The ground-state spin of Fe₆ as a sulfide-bridged prismane

Sites 1, 3, 5 are Fe³⁺ (s = 5/2); sites 2, 4, 6 are Fe²⁺ (s = 2). H = Σ J Sᵢ·Sⱼ over 12 bonds (model values, cm⁻¹):
J = 400 on 1–3, 1–5, 3–5
J = 250 on 1–2, 1–6, 2–3, 3–4, 4–5, 5–6
J = 150 on 2–4, 2–6, 4–6
Without diagonalizing, which total spin from 1/2 to 27/2 has the least energy E(S)? M is the total Sᶻ.

Bounds are rounded outwards (lower ones down, upper ones up). Differences and the percentage come from the printed bounds.

Lieb–Mattis fails on the loop 1–2–3–1, with its 3 antiferromagnetic bonds. A best collinear state turns 2, 5 down and frustrates 1–3, 1–6, 3–4, 4–6, for an energy −16800 + 2×5600 = −5600 and |M| = 9/2. Others tie with it at |M| = 1/2.

S(A) sums the spins on the sites A, and a ⊗ b → c gives the sizes of two spins and of their sum. In a coupled state Sᵢ acts as gᵢS(A) (projection theorem), with g = 1 at first. Joining A to B adds the energy K times the product S(A)·S(B), where K = Σ J gᵢgⱼ over the bonds between them:
  Align S(1,4) to 9/2: g = 4/9 for s = 2 and 5/9 for s = 5/2.
  Align S(2,5) to 9/2: g = 4/9 for s = 2 and 5/9 for s = 5/2.
  Align S(3,6) to 9/2: g = 4/9 for s = 2 and 5/9 for s = 5/2.
  S(1,4) with S(3,6), 9/2 ⊗ 9/2 → 5: product (30 − 24.75 − 24.75)/2 = −9.75, K = 400×(5/9)×(5/9) + 2×250×(4/9)×(5/9) + 150×(4/9)×(4/9) = 22400/81, energy −72800/27; g scales by 1/2 and 1/2.
  S(1,3,4,6) with S(2,5), 5 ⊗ 9/2 → 1/2: product (0.75 − 30 − 24.75)/2 = −27, K = 2×250×(5/18)×(4/9) + 2×400×(5/18)×(5/9) + 2×150×(2/9)×(4/9) + 2×250×(2/9)×(5/9) = 22400/81, energy −22400/3.
So min E ≤ −72800/27 − 22400/3 < −10162, with S = 1/2. A matrix-product state certifies E(1/2) ≤ −10177. Any sector with a lower bound above that is out.

Split H − 950M into solvable pieces, whose minima add up to a lower bound. M′ is a piece's own M:
  105 S(1,2,3)² − 420M′ is least at spin 1: 105×2 − 420×1 = −210; likewise S(1,5,6)² and S(3,4,5)²
  20 S(1,2,6)² − 100M′ is least at spin 3/2: 20×3.75 − 100×(3/2) = −75; likewise S(2,3,4)² and S(4,5,6)²
  95 S(1,3,5)² − 10M′ is least at spin 1/2: 95×0.75 − 10×(1/2) = 66.25
  55 S(2,4,6)² − 330M′ is least at spin 2: 55×6 − 330×2 = −330
Bonds in several pieces get their full J: 210 + 40 = 250 on 1–2; 210 + 190 = 400 on 1–3; 110 + 40 = 150 on 2–4 (and bonds equivalent by symmetry). The pieces' fields total 2×420 + 100 + 10 = 950 on 1, 3, 5; 420 + 330 + 2×100 = 950 on 2, 4, 6. Subtract the squares' s(s+1) terms, 12131.25. The sum is −3×210 − 3×75 + 66.25 − 330 − 12131.25 = −13250, so at M = S, E(S) ≥ −13250 + 950S. That reaches −10177 at S ≈ 3.23, and excludes S ≥ 7/2.

A moment bound minimizes ⟨H⟩ requiring only ⟨O†O⟩ ≥ 0 for spin polynomials O of a given degree (at degree 3, scalars and vectors on connected sites), and that S² acts as S(S+1) in the moments used. Optimality adds two facts about a sector's lowest state: ⟨[H, Sᵢ·Sⱼ×Sₖ]⟩ = 0, and ⟨[O, [H, O]]⟩ ≥ 0 for O = Σ c Sᵢ·Sⱼ. Certified bounds on E(S) (costs are for S = 1/2), with a dash where one wasn't run:
S | multiplets | degree 1 (4 moments, <0.1 s) ≥ | degree 2 (30, <0.1 s) ≥ | + optimality (30, <0.1 s) ≥ | + degree 3 (154, 1 s) ≥ | trial ≤
1/2 | 160 | −11948 | −10184 | −10183 | −10179 | −10177
3/2 | 293 | −11598 | −9850 | −9849 | −9836 | −9828
5/2 | 381 | −11012 | −9283 | – | – | –
7/2 | 416 | −10185 | −8482 | – | – | –
The spins not listed are already excluded.

Degree 1 removes none; degree 2 removes S = 3/2 and 5/2. E(1/2) is enclosed to 2 cm⁻¹ (0.020% of 10177). So the ground state has S = 1/2. The lowest level of another spin lies between −9836 + 10177 = 341 and −9828 + 10179 = 351 cm⁻¹ higher.

Uncertified, symmetrized ⟨Sᵢ·Sⱼ⟩ at S = 1/2 in the last relaxation (trial state in brackets), for one bond of each symmetry class: −2.99 (−2.99) on 1–2, −3.84 (−3.84) on 1–3, −2.41 (−2.41) on 2–4.